A moment hierarchy for spins 5/2 on a rhombicosidodecahedron

All 60 sites have spin s = 5/2. H = Σ J Sᵢ·Sⱼ over 120 bonds:
J = 1 on the path 1–2–…–60, 1–3, 1–48, 1–60, 2–5, 2–46, 3–59, 4–6, 4–18, 5–8, 6–17, 7–9, 7–11, 8–45, 9–44, 10–12, 10–38, 11–14, 12–37, 13–15, 13–35, 14–17, 15–34, 16–18, 16–20, 19–21, 19–59, 20–23, 21–58, 22–24, 22–26, 23–34, 24–33, 25–27, 25–29, 26–57, 27–55, 28–30, 28–53, 29–32, 30–52, 31–36, 31–39, 32–36, 33–35, 37–39, 38–41, 40–42, 40–52, 41–44, 42–51, 43–45, 43–47, 46–48, 47–50, 49–54, 49–56, 50–54, 51–53, 55–57, 56–60, 58–60
It has 4.9×10⁴⁶ states and 120 site symmetries. Enclose its ground-state energy E₀.

Bounds are rounded outwards (lower ones down, upper ones up), and μ is rounded up. Gaps and percentages come from the printed bounds.

Luttinger–Tisza. The matrix J has det(x − J) = x⁶(x + 1)⁴(x − 1)⁴(x − 4)(x² − 5)⁴(x² + 3x + 1)⁸(x² − 5x + 5)³(x³ − x² − 7x + 4)⁵. Its lowest eigenvalue is about −2.6180 (8-fold), so J + μ ⪰ 0 for μ = 2.619. Then H + ½Σ μSᵢ² is a sum of squares, and E₀ ≥ −½Σ μ s(s+1) = −½(60×2.619×8.75) ≥ −687.49. With s² instead, unentangled states have ⟨H⟩ ≥ −491.07.

Or split H into solvable pieces and their symmetry images, and add up the minima. S(A) sums the spins on the sites A:
  0.5 S₁·S(48,60) ≥ −0.5×(5/2)×(5 + 1) = −7.5 [60 images]
  0.5 S(1,2,3)² ≥ 0.5×(1/2)×(3/2) = 0.375 [20 images]
Pairs in several pieces get their full J: 2×0.5 = 1 on 1–48 (and pairs equivalent by symmetry). Subtract the squares' s(s+1) terms, 30×8.75 = 262.5. So E₀ ≥ −60×7.5 + 20×0.375 − 262.5 = −705. Luttinger–Tisza's optimum would make 0.5 S(1,2,3)² ≈ 0.00, below its minimum.

Matrix-product states of spin 0 keeping 10, 30, 100 and 300 multiplets (1300 s) certify E₀ ≤ −467.02, −500.86, −517.10 and −526.01. From below, minimize ⟨H⟩ over moments that obey ⟨O†O⟩ ≥ 0 for O in a growing span of operators, and two commutator conditions that any ground state meets. Quadratics are Sᵢ·Sⱼ, Sᵢ×Sⱼ and the symmetric traceless tensors SᵢᵃSⱼᵇ (also with i = j). Gaps are relative to the best trial energy, −526.01:
  the identity and the 60 spins, which is Luttinger–Tisza with the best μ (23 moments, <0.1 s): E₀ ≥ −687.24, gap 31%
  + quadratics on the 120 bonds (330 moments, 0.6 s): E₀ ≥ −574.43, gap 9.2%
  + quadratics on 360 pairs within distance 2 (1814 moments, 25 s): E₀ ≥ −572.31, gap 8.8%
  + ⟨[H, Sᵢ·Sⱼ×Sₖ]⟩ = 0 on connected sites (1814 moments, 19 s): no gain at this precision
  + ⟨[O†, [H, O]]⟩ ≥ 0 on bonds (1814 moments, 23 s): E₀ ≥ −572.23, gap 8.8%
So −9.538 ≤ E₀/60 ≤ −8.766. Entanglement gains at least −491.07 + 526.01 = 34.94, and the enclosure's width, 46.22, is 132% of that.

The quadratics gain 114.93 in reaching −572.31. That bound falls to −585.28 (11% of the gain lost) without Sᵢ·Sⱼ, falls to −677.65 (92% of the gain lost) without Sᵢ×Sⱼ and barely changes without the tensors.

Uncertified mean ⟨Sᵢ·Sⱼ⟩ in the last relaxation (trial state in brackets), for 810 of the 1770 pairs:
  distance 1: −3.65 (−3.45) on 60 pairs like 1–2, −5.89 (−5.32) on 60 pairs like 1–48
  distance 2: 1.97 (1.33) on 120 pairs like 1–4, 3.05 (3.13) on 60 pairs like 1–46, 1.94 (1.72) on 60 pairs like 1–49
  distance 3: −3.67 (−2.06) on 30 pairs like 1–6, −0.27 (0.13) on 120 pairs like 1–8
  distance 4: 2.88 (1.51) on 120 pairs like 1–7
  distance 5: 1.28 (0.94) on 120 pairs like 1–10
  distance 6: −0.20 (−0.25) on 60 pairs like 1–12
The pieces' gap of 34% arises as the trial state's unrounded correlations give 0.5 S₁·S(48,60) ≈ −5.3 against −7.5 and 0.5 S(1,2,3)² ≈ 2.8 against 0.375.

With ⟨H⟩ at most the trial energy, quadratics and commutators certify that in any ground state ⟨Sᵢ·Sⱼ⟩, averaged over the 60 pairs like 1–2, is in [−3.95, −2.58], out of [−8.75, 6.25]. Likewise S(S+1) ≤ 887.4, so the total spin is at most 29.